Band bottom of a rectangular array of quantum dots with plane group p2gg

A particle in the infinite continuum has H = −∇²/(4π²) + V. The cell is spanned by perpendicular vectors of lengths 1 and 1.5. With centres in fractional coordinates, V = −5 in squares of side 0.4 (parallel to the axes) centred at (0.2, 0.9), (0.3, 0.4), (0.7, 0.6) and (0.8, 0.1); and V = 0 elsewhere. Bound its least energy E₀.

Bounds are rounded outwards (lower ones down, upper ones up), and each term in a sum's upper bound is rounded up. Percentage widths come from the printed numbers.

The squares fill f = 4×0.4²/1.5 ≈ 0.426667 of the cell. So ⟨V⟩ ≈ −2.1333, its variance is σ² ≈ 6.116, and −5 ≤ E₀ ≤ −2.13. Wave vectors are listed in the reciprocal basis, so exp(2πi G·r) is periodic for integers G = (h, j), and |G|² = h² + (4/9)j². The ground state is periodic, and every wave but the constant has kinetic energy t = |G|² ≥ 4/9. Temple's bound fails, since 4/9 − 5 doesn't exceed ⟨V⟩. Capping all those t at 4/9 lowers H to 4/9 + V minus 4/9 times the projector on the constant. So E is a lower bound if 4/9 + V − E is positive, with harmonic mean at least 4/9. At E = −4.76 that mean is 1/(0.426667/(4/9 − 0.24) + 0.573333/(4/9 + 4.76)) ≈ 0.455.

The Fourier coefficients are V(G) = V f F S, where F is the product of sin x/x at x = π × side × each Cartesian component of G, and S is the mean of exp(−2πi G·r) over the centres. Let w sum |V(G)|² over a set of equivalent G, so that by Parseval the w total σ². Among the first shells, it vanishes for (0, 1), (1, 0) and (0, 3). Off the constant, H ≥ t − 5, so by the Schur complement any E below −41/9 with Σ w/(t − 5 − E) ≤ ⟨V⟩ − E is a lower bound. Try E = −4.62, with F and w calculated from unrounded values:

G | count | t | F | S | w | w/(t − 0.38) ≤
(1, 1) | 4 | 13/9 | 0.671 | 0.25 | 0.5128 | 0.482
(0, 2) | 2 | 16/9 | 0.594 | 0.309 | 0.3062 | 0.220
(1, 2) | 4 | 25/9 | 0.449 | 0.905 | 3.006 | 1.254
(2, 0) | 2 | 4 | 0.234 | −0.809 | 0.3259 | 0.091
(2, 1) | 4 | 40/9 | 0.207 | 0.345 | 0.0935 | 0.024

The remaining 1.872, or 31% of σ², has t ≥ 5 and adds at most 0.406. The total, 2.477, is under ⟨V⟩ − E ≥ 2.486, so E₀ ≥ −4.62, which beats −4.76.

Now keep all waves below t = Λ, and write [g] for a function's matrix in them. Schur's bound subtracts ([V²] − [V]²)/(Λ − 5 − E) from [V]. Capping the kinetic energy at Λ replaces [V] by [1/(Λ + V − E)]⁻¹ − Λ + E, since a positive g is at least [1/g]⁻¹. Either way, E is a lower bound if t plus that matrix has no eigenvalue below E.

waves | Λ | Ritz (upper) | Schur | capped | width/(⟨V⟩ − E₀) | time
1 | 4/9 | −2.13 | −6.10 | −4.76 | 184% | 3 ms
9 | 16/9 | −3.01 | −5.31 | −4.16 | 80% | 14 ms
27 | 52/9 | −3.49 | −3.87 | −3.71 | 15% | 4 ms
65 | 136/9 | −3.529 | −3.617 | −3.600 | 5.0% | 7 ms
199 | 388/9 | −3.557 | −3.573 | −3.572 | 1.0% | 51 ms
599 | 128 | −3.5621 | −3.5647 | −3.5647 | 0.18% | 0.7 s

So −3.5647 ≤ E₀ ≤ −3.5621. From 65 waves on, the width falls about as Λ^−1.5. The Ritz state has kinetic energy 0.83, and 88% of its weight in the squares, which fill 43%.

Second-order perturbation theory has Σw/t ≈ 0.355 + 0.172 + 1.082 + 0.081 + 0.021, plus at most 0.375. Its energy, in [−4.22, −3.84], is provably too low.

At other strengths:

V scaled by | ⟨V⟩ | capped, one wave | E₀ from 199 waves
−1 | 2.13 | 0.18 | [1.032, 1.044]
0.25 | −0.53 | −1.04 | [−0.649, −0.647]
1 | −2.13 | −4.76 | [−3.572, −3.557]
4 | −8.53 | −19.75 | [−17.901, −17.828]